Ground-state bootstrap of a soft mode with three components

On the whole of ℝ³, with ħ = 1, H = ½(p_x² + p_y² + p_z²) + V and
  V = −0.5(x² + y² + z²) + 0.1(x² + y² + z²)² + (x²y² + x²z² + y²z²) + 0.5(x² + y² + z²)³ + 3x² + 3xyz.
Bound the ground energy E₀ on both sides.

Bounds, including derived ones, are rounded outwards (lower ones down, upper ones up). Widths and growth factors come from the printed numbers, and keep two significant digits.

Expanded, V = 0.5x⁶ + 1.5x⁴y² + 1.5x⁴z² + 1.5x²y⁴ + 3x²y²z² + 1.5x²z⁴ + 0.5y⁶ + 1.5y⁴z² + 1.5y²z⁴ + 0.5z⁶ + 0.1x⁴ + 1.2x²y² + 1.2x²z² + 0.1y⁴ + 1.2y²z² + 0.1z⁴ + 3xyz + 2.5x² − 0.5y² − 0.5z². The ground state is invariant under (y, z) → (−y, −z), (x, z) → (−x, −z) and (y, z) → (z, y). The partial derivatives of V are
  V_x = 3x⁵ + 6x³y² + 6x³z² + 3xy⁴ + 6xy²z² + 3xz⁴ + 0.4x³ + 2.4xy² + 2.4xz² + 3yz + 5x
  V_y = 3x⁴y + 6x²y³ + 6x²yz² + 3y⁵ + 6y³z² + 3yz⁴ + 2.4x²y + 0.4y³ + 2.4yz² + 3xz − y
  V_z = 3x⁴z + 6x²y²z + 6x²z³ + 3y⁴z + 6y²z³ + 3z⁵ + 2.4x²z + 2.4y²z + 0.4z³ + 3xy − z
Stationarity, ⟨[H, O]⟩ = 0, gives
  O = xp_x: ⟨p_x²⟩ = 3⟨x⁶⟩ + 6⟨x⁴y²⟩ + 6⟨x⁴z²⟩ + 3⟨x²y⁴⟩ + 6⟨x²y²z²⟩ + 3⟨x²z⁴⟩ + 0.4⟨x⁴⟩ + 2.4⟨x²y²⟩ + 2.4⟨x²z²⟩ + 3⟨xyz⟩ + 5⟨x²⟩
  O = yp_y: ⟨p_y²⟩ = 3⟨x⁴y²⟩ + 6⟨x²y⁴⟩ + 6⟨x²y²z²⟩ + 3⟨y⁶⟩ + 6⟨y⁴z²⟩ + 3⟨y²z⁴⟩ + 2.4⟨x²y²⟩ + 0.4⟨y⁴⟩ + 2.4⟨y²z²⟩ + 3⟨xyz⟩ − ⟨y²⟩
So E₀ = ⟨ε⟩, with ε = 2x⁶ + 6x⁴y² + 6x⁴z² + 6x²y⁴ + 12x²y²z² + 6x²z⁴ + 2y⁶ + 6y⁴z² + 6y²z⁴ + 2z⁶ + 0.3x⁴ + 3.6x²y² + 3.6x²z² + 0.3y⁴ + 3.6y²z² + 0.3z⁴ + 7.5xyz + 5x² − y² − z².

Every state has ⟨O†O⟩ ≥ 0, and the ground state also has ⟨O†[H, O]⟩ ≥ 0, as O cannot lower its energy. For O = ∂_x + W, with a polynomial W, these are ⟨P⟩ ≥ 0 and ⟨N⟩ ≥ 0, where
  P = xV_x + W² − W_x, N = ½V_xx − 2WV_x + 0.5|∇W|², and likewise in the other variables.

From below:
  O = ∂_x + 2.73x + 0.57yz + 0.301x³ + 0.344xy² + 0.344xz²: P₁ = 3.090601x⁶ + 6.207088x⁴y² + 6.207088x⁴z² + 3.118336x²y⁴ + 6.236672x²y²z² + 3.118336x²z⁴ + 0.34314x³yz + 0.39216xy³z + 0.39216xyz³ + 2.04346x⁴ + 4.27824x²y² + 4.27824x²z² + 0.3249y²z² + 6.1122xyz + 11.5499x² − 0.344y² − 0.344z² − 2.73
  O = ∂_y + 1.18y + 0.282xz + 1.05x²y + 0.64y³ + 0.842yz²: P₂ = 4.1025x⁴y² + 7.344x²y⁴ + 7.7682x²y²z² + 3.4096y⁶ + 7.07776y⁴z² + 3.708964y²z⁴ + 0.5922x³yz + 0.36096xy³z + 0.474888xyz³ + 4.878x²y² + 0.079524x²z² + 1.9104y⁴ + 4.38712y²z² + 3.66552xyz − 1.05x² − 1.5276y² − 0.842z² − 1.18
  O = ∂_z + 1.18z + 0.282xy + 1.05x²z + 0.842y²z + 0.64z³: P₃ = 4.1025x⁴z² + 7.7682x²y²z² + 7.344x²z⁴ + 3.708964y⁴z² + 7.07776y²z⁴ + 3.4096z⁶ + 0.5922x³yz + 0.474888xy³z + 0.36096xyz³ + 0.079524x²y² + 4.878x²z² + 4.38712y²z² + 1.9104z⁴ + 3.66552xyz − 1.05x² − 0.842y² − 1.5276z² − 1.18
  ε − 0.5P₁ − 0.5P₂ − 0.5P₃ = 0.4546995x⁶ + 0.845206x⁴y² + 0.845206x⁴z² + 0.768832x²y⁴ + 1.113464x²y²z² + 0.768832x²z⁴ + 0.2952y⁶ + 0.606638y⁴z² + 0.606638y²z⁴ + 0.2952z⁶ − 0.76377x³yz − 0.614004xy³z − 0.614004xyz³ − 0.72173x⁴ − 1.017882x²y² − 1.017882x²z² − 0.6552y⁴ − 0.94957y²z² − 0.6552z⁴ + 0.77838xyz + 0.27505x² + 0.3568y² + 0.3568z² + 2.545
This is 2.524 plus a sum of squares, whose exact Gram blocks have sizes 5, 4, 5 and 5.
Hence E₀ ≥ 2.524.

Give weight 1 to x, y and z and weight 3 to each momentum. Both conditions, for all O up to a total weight, and stationarity, for products of two such O, form a semidefinite program in the moments. Its least and greatest ⟨H⟩ bound E₀, and its duals are checked exactly. The width between the bounds is relative to the zero-point energy, E₀ − min V ≈ 2.78.

constraints | free moments | lower | upper | width | seconds
⟨V⟩ with position moments only | 15 | −0.1627 | none | — | 0.04
weight 3, without ⟨O†[H, O]⟩ ≥ 0 | 15 | 2.539 | none | — | 0.07
weight 3 (23 operators) | 20 | 2.539 | 3.22 | 0.24 | 0.1
weight 4 (47 operators) | 45 | 2.585 | 2.627 | 0.015 | 0.2
weight 5 (86 operators) | 83 | 2.61261 | 2.6144 | 6.4×10⁻⁴ | 1
weight 6 (150 operators) | 135 | 2.613307 | 2.613356 | 1.8×10⁻⁵ | 6
weight 7 (249 operators) | 218 | 2.61333321 | 2.61333328 | 2.5×10⁻⁸ | 36

Trial states give E₀ ≤ 2.658 (Hartree product) and E₀ ≤ 2.61333332 (24 oscillator states a variable). The bootstrap's upper bound passes the first at weight 4.

With constraints left out at weight 5, each bound's distance from the opposite end of the best interval, [2.61333321, 2.61333328], grows by the factor in brackets:

restriction | lower | upper
momenta appear in no product | 2.6069 (×8.9) | 3.13 (×480)
no O above weight 3 mixes variables | 2.579 (×47) | 3.03 (×390)
no O above weight 3 mixes three variables | 2.6117 (×2.3) | 2.6163 (×2.8)
no O of weight 5 acts on x | 2.6073 (×8.3) | 2.6208 (×7.0)
no O of weight 5 acts on y or z | 2.589 (×34) | 2.625 (×11)

The same constraints bound other means. The further columns are uncertified.

mean of | certified at weight 5 | a loose optimum at weight 3, without ⟨O†[H, O]⟩ ≥ 0 | Hartree product state
x² | [0.16250, 0.16274] | 0.1669 | 0.16
y² | [0.24813, 0.24894] | 0.25 | 0.24
x²y² | [0.03732, 0.03747] | 0.039 | 0.038
y²z² | [0.05391, 0.05437] | 0.056 | 0.057
x⁴ | [0.07623, 0.07652] | 0.08369 | 0.073
p_x² | [1.5615, 1.5629] | 1.52 | 1.58

The loose optimum has ⟨x⁴⟩/⟨x²⟩² = 3.00, while the true ratio is in [2.878, 2.898]. The covariance of x² and y² is in [−0.00320, −0.00285], so they are anticorrelated. O = y − 0.08xz − 0.07x²y − 0.1y³ − 0.12yz² has zero mean, ⟨O[H, O]⟩ ≤ 0.3994 and ⟨O²⟩ ≥ 0.2011, so E₁ − E₀ ≤ 1.987 (diagonalization gives 1.981).